Temple and Schur bounds for V₅ as a 5-site fragment of the honeycomb lattice

All 5 sites are V⁴⁺ (s = 1/2). H = Σ J Sᵢ·Sⱼ over 4 bonds (model values, cm⁻¹):
J = 220 on 1–3
J = 200 on 2–4, 3–5
J = 40 on 3–4
Bound E(S), the lowest energy of total spin S, and find the ground state's spin.

Bounds are rounded outwards (lower ones down, upper ones up), and the squared elements w and the terms of Schur's sum are rounded up. Errors and differences come from the printed numbers.

With S(…) summing spins, H is H₀ = 200 S(1,5)·S₃ + 200 S₂·S₄ plus V = 20 S₁·S₃ + 40 S₃·S₄. If S(1,5), S(1,3,5) and S(2,4) have spins a, b and c, H₀ has Kambe's levels ε = −100 a(a+1) + 100 b(b+1) + 100 c(c+1) − 225. Piece by piece,
  20 S₃·S(1,4) ≥ −20×(1/2)×(1 + 1) = −20
  20 S₃·S₄ ≥ −20×(1/2)×(1/2 + 1) = −15
Pairs in several pieces get their full J: 2×20 = 40 on 3–4. So V ≥ −20 − 15 = −35.

By Weyl, a sector's nth level is at least its nth ε − 35; ρ is this bound for n = 2. Its first Kambe state has ⟨H⟩ = η ≥ E, where each bond of V adds J × projection factors × the dot product of the groups it joins. V's squared elements w to other states follow from 6j symbols, and only nonzero ones are listed. Temple gives E ≥ η − Σw/(ρ − η) if η < ρ. The Schur complement gives E ≥ L if L < ρ and Σ w/(ε − 35 − L) ≤ η − L.

S = 1/2, 5 multiplets: (a, b, c) = (1, 1/2, 0) at ε = −350, (0, 1/2, 0) at −150, (1, 1/2, 1) at −150, (0, 1/2, 1) at 50, …
  η = −350 + 20×(1/2)×(−1) + 0 = −360, and ρ = −185.
  To (0, 1/2, 0) at −150: w = 20²×3/16 = 75
  To (1, 1/2, 1) at −150: w = 40²×1/48 < 33.3334
  To (1, 3/2, 1) at 150: w = 40²×1/6 < 266.667
  Temple: E ≥ −360 − 375.0004/175 ≥ −362.15.
  Schur: L = −361.18 works, as 75/176.18 + 33.3334/176.18 + 266.667/476.18 ≤ 0.42571 + 0.18921 + 0.56002 = 1.17494 ≤ 1.18.

S = 3/2, 4 multiplets: (a, b, c) = (1, 1/2, 1) at ε = −150, (1, 3/2, 0) at −50, (0, 1/2, 1) at 50, (1, 3/2, 1) at 150.
  η = −150 + 20×(1/2)×(−1) + 40×(−1/3)×(1/2)×(1/2) = −490/3, between −163.334 and −163.333, and ρ = −85.
  To (1, 3/2, 0) at −50: w = 40²×1/12 < 133.4
  To (0, 1/2, 1) at 50: w = 20²×3/16 = 75
  To (1, 3/2, 1) at 150: w = 40²×5/36 < 222.3
  Temple: E ≥ −163.334 − 430.7/78.333 ≥ −168.84.
  Schur: L = −166.19 works, as 133.4/81.19 + 75/181.19 + 222.3/281.19 ≤ 1.644 + 0.414 + 0.791 = 2.849 ≤ 2.856.

Diagonalization certifies −361.0681 ≤ E(1/2) ≤ −361.0680. Errors from that upper end, relative to η − E ≈ −360 + 361.068 = 1.068, with Schur and Ritz keeping the lowest Kambe states exactly:
  Weyl: ≥ −385 (2241%)
  Temple: ≥ −362.15 (101%)
  1 state: ≥ −361.18 (10%), ≤ −360 (100%)
  3 states: ≥ −361.096 (2.6%), ≤ −360.51 (52%)
  4 states: ≥ −361.096 (2.6%), ≤ −360.51 (52%)
Second-order perturbation theory, −360 − 75/200 − 33.3334/200 − 266.667/500 ≈ −361.0750, is too low by 0.66% of η − E.

For other spins Weyl gives E(5/2) ≥ 115 from (1, 3/2, 1). So S = 1/2 is lowest, by between −166.19 + 361.068 = 194.878 and −163.333 + 361.0681 = 197.7351 cm⁻¹.